An exciton in a spherical nanocrystal with an ionized donor

An electron (1) and a hole (2) have the mass ratio m₂/m₁ = 1.5. In excitonic units, without image forces, H = −0.3∇₁² − 0.2∇₂² − 2/r₁ + 2/r₂ − 1/r₁₂, in the continuum ball r < 0.5, with ψ = 0 at its wall. Enclose E, the lowest L = 0 level.

Bounds are rounded outwards (lower ones, floors and orbital energies down, and upper ones and Ritz values up). Gaps and differences come from the printed numbers.

With T₁ and T₂ the kinetic terms, 0.1T₁ + 0.1T₂ − 1/r₁₂ is hydrogen-like with 1/μ = 0.1, so it's at least −μ/2 ≥ −5.00. The rest, with 0.9T₁ and 0.9T₂, has independent particles. Their orbitals, bounded by local energies and named as in hydrogen, put floors under the first levels. The last column is an estimate from above, from the largest basis below.
level | orbitals | their energies | floor | Ritz value
1 | 1s 1s | −0.11, 15.93 | 10.82 | 14.36
2 | 2p 2p | 14.23, 21.73 | 30.96 | 36.18
3 | 1s 2s | −0.11, 40.23 | 35.12 | 40.70
4 | 2s 1s | 29.80, 15.93 | 40.73 | 48.09
5 | 3d 3d | 29.28, 30.37 | 54.65 | 62.55
Given a floor ρ under level 2, Temple's inequality is E ≥ ⟨H⟩ − variance/(ρ − ⟨H⟩) for ⟨H⟩ < ρ. Lehmann's method optimizes it, and can use any later floor that exceeds the previous level's Ritz value, as at levels 2, 4 and 5.

Let x₁, x₂ and x₁₂ be the distances in units of the radius. Trial functions are (1 − x₁)(1 − x₂) times a polynomial Q in them.
Q = 1 has, in the unit ball, ⟨−½∇₁²⟩ = 5, ⟨−½∇₂²⟩ = 5, ⟨1/x₁⟩ = 5/2, ⟨1/x₂⟩ = 5/2 and ⟨1/x₁₂⟩ = 25/14. In H these count 2.4, 1.6, −4, 4 and −2 times. So ⟨H⟩ ≈ 12.000 + 8.000 − 10.000 + 10.000 − 3.571, and E ≤ 16.43. With variance 152.6, Temple subtracts 152.6/14.53: E ≥ 5.9, which is weaker than level 1's floor.
Q = 2 − x₁ + 2x₂ − x₁₂ has ⟨−½∇₁²⟩ = 8745/1591, ⟨−½∇₂²⟩ = 17061/3182, ⟨1/x₁⟩ = 4642/1591, ⟨1/x₂⟩ = 3427/1591 and ⟨1/x₁₂⟩ = 18881/9546. So ⟨H⟩ ≈ 13.192 + 8.579 − 11.671 + 8.616 − 3.956, and E ≤ 14.76. With variance 44.57, Temple subtracts 44.57/16.2: E ≥ 12.00.
Q = 5 − 5x₁ + 19x₂ − 3x₁₂ + 2x₁² − 5x₁x₂ − 9x₂² + x₁x₁₂ − 2x₂x₁₂ + x₁₂² has ⟨−½∇₁²⟩ ≈ 5.48917, ⟨−½∇₂²⟩ ≈ 5.26510, ⟨1/x₁⟩ ≈ 2.96904, ⟨1/x₂⟩ ≈ 2.11565 and ⟨1/x₁₂⟩ ≈ 1.90322. So ⟨H⟩ ≈ 13.174 + 8.424 − 11.876 + 8.463 − 3.806, and E ≤ 14.38. With variance 6.750, Temple subtracts 6.750/16.58: E ≥ 13.97.

All Q up to a given degree, with gaps relative to ⟨1/r₁₂⟩ ≈ 3.79:
degree | functions | level whose floor is used | Lehmann lower | Ritz upper | relative gap | seconds, given the integrals
0 | 1 | 2 | 5 | 16.5 | 3.0 | 0.006
1 | 4 | 2 | 12.1 | 14.69 | 0.68 | 0.01
2 | 10 | 2 | 14.19 | 14.374 | 0.049 | 0.01
3 | 20 | 5 | 14.3471 | 14.3532 | 0.0016 | 0.01
4 | 35 | 5 | 14.35143 | 14.351884 | 1.2e-4 | 0.01
5 | 56 | 5 | 14.351790 | 14.3518300 | 1.1e-5 | 0.02
7 | 120 | 5 | 14.3518245 | 14.35182699 | 6.6e-7 | 0.03
9 | 220 | 5 | 14.35182650 | 14.35182690 | 1.1e-7 | 0.07
The first of these printed bounds to beat the floor 10.82 is at degree 1.

At degree 5, keeping only some powers of x₁₂, with the best Ritz value standing for E:
powers | functions | Lehmann | Ritz | E − Lehmann | Ritz − E
0 only | 21 | 14.12 | 14.46 | 0.23 | 0.11
0, 2, 4 | 34 | 14.276 | 14.366 | 0.076 | 0.014
0, 1 | 36 | 14.337 | 14.3561 | 0.015 | 0.0043

The best function's kinetic energies are 13.16 and 8.399, and the central charge contributes −11.88 and 8.464 (uncertified). As the radius varies:
radius | lower | upper
0.3 | 47.0536 | 47.0537
0.4 | 24.5602 | 24.5603
0.5 | 14.3518 | 14.3519
0.6 | 8.9131 | 8.9132